Temple's bound for an excited level of HeH₄⁵⁺ as a piece of the body-centred cubic lattice

Nuclei 1–5, of charges 1, 1, 1, 1, 2, are fixed at (0,0,1), (1,1,0), (2,2,1), (2,2,3) and (3,3,2), in units of 1.5/√3. An electron in ℝ³, at distances r₁, …, r₅ from them, has H = −½Δ − 1/r₁ − 1/r₂ − 1/r₃ − 1/r₄ − 2/r₅ in atomic units. We enclose the lowest level E that transforms like x−y under Cs, about the centroid, from a trial function's mean ⟨H⟩ and variance σ².

Bounds are rounded outwards (lower ones down, upper ones up), and gaps come from the printed numbers. Each basis's ⟨H⟩ and Eckart's numerator are rounded up, and ρ and Eckart's denominator down.

The point group is Cs, and no two sites are equivalent. The distances, which the sums use unrounded, are
site | to 1 | to 2 | to 3 | to 4 | to 5 | others' charge/distance, summed
1 | 0 | 1.5 | 2.45 | 3 | 3.77 | 1.94
2 | 1.5 | 0 | 1.5 | 2.87 | 3 | 2.35
3 | 2.45 | 1.5 | 0 | 1.73 | 1.5 | 2.99
4 | 3 | 2.87 | 1.73 | 0 | 1.5 | 2.59
5 | 3.77 | 3 | 1.5 | 1.5 | 0 | 1.93

All trial functions below have E's symmetry. If ρ is at most the next level of that symmetry, then ⟨(H−E)(H−ρ)⟩ ≥ 0, so E ≥ ⟨H⟩ − σ²/(ρ − ⟨H⟩) once ⟨H⟩ < ρ. Birman–Schwinger with N Sturmian shells on each of the 5 sites and a bounded tail certifies these floors under the first three such levels:
N | lowest | second | third | time
2 | −2.82 | −2.49 | −2.30 | 50 ms
4 | −2.22 | −1.75 | −1.51 | 50 ms
6 | −2.17 | −1.67 | −1.46 | 90 ms
8 | −2.17 | −1.66 | −1.46 | 0.3 s
12 | −2.161 | −1.655 | −1.450 | 4.2 s
So take ρ = −1.66.

Now give each site Gaussians with exponents 0.02×2.5ʲ, j = 0–16 for p, 0–7 for d and 2–5 for f, and keep their combinations of that symmetry; the interval integrals take 20 s. Temple uses the Ritz vector, and Lehmann's bound is Temple's maximized over the basis, which grows in j or in angular momentum, whichever gives the smaller σ². The split is the percentage of σ² within 0.08 of a site, from 0.08 to 0.8, and beyond 0.8 (uncertified).
basis | size | ⟨H⟩ | σ² ≤ | split | Temple | Lehmann | its gap/(−E)
p, j≤4 | 25 | −2.139 | 0.0899 | 1/56/43 | −2.33 | −2.28 | 6.5%
p, j≤6 | 35 | −2.1446 | 0.0438 | 2/30/68 | −2.235 | −2.221 | 3.5%
pd, j≤6 | 105 | −2.1597 | 0.00807 | 10/69/21 | −2.176 | −2.173 | 0.62%
pd, j≤8 | 125 | −2.15983 | 0.00254 | 12/26/62 | −2.1650 | −2.1647 | 0.23%
pdf, j≤8 | 185 | −2.16011 | 0.000589 | 54/26/20 | −2.1613 | −2.1612 | 0.050%
pdf, j≤11 | 200 | −2.160116 | 0.000149 | 6/17/77 | −2.16042 | −2.16038 | 0.012%
pdf, j≤16 | 225 | −2.160116 | 0.000142 | 1/18/81 | −2.16040 | −2.16037 | 0.012%
In the last row Temple's bound is 0.000142/0.500 ≈ 0.00028 under ⟨H⟩, and beats the Sturmian floor −2.161.

Raising the top exponent from 31 to 477 divides σ² by 4.0 and lifts Temple's bound by 0.00088, while the unrounded ⟨H⟩ moves by 9×10⁻⁷.

Leaving out some of the 225 functions moves the two unrounded bounds as follows:
left out | ⟨H⟩ rises by | Lehmann falls by
j>8 | 8.8×10⁻⁷ | 0.00084
exponents up to 0.05 | 2.4×10⁻⁶ | 1.2×10⁻⁵
d | 0.0065 | 0.027
f | 0.00028 | 0.0034
those on {1} | 9.8×10⁻⁵ | 0.00038
those on {2} | 0.00018 | 0.0010
those on {3} | 0.0031 | 0.026
those on {4} | 0.0020 | 0.012
those on {5} | 0.0086 | 0.013

The second level's floor from N = 2, −2.49, is under E itself and can't serve as ρ. With ρ = −1.75 from N = 4, Temple's last gap would be 0.00035 in place of 0.00028. Lehmann's method with two levels under ρ = −1.45 gives E ≥ −2.16029. Its floor for the second level of this symmetry, with the second Ritz value, puts that level in [−1.65393, −1.65337], which is [0.50618, 0.50692] above E. By Eckart's inequality, at most (⟨H⟩ − E)/(ρ − E) ≤ 0.00018/0.500 ≤ 0.00036 of the last Ritz vector's squared norm lies outside the true state. Altogether −2.16029 ≤ E ≤ −2.160116.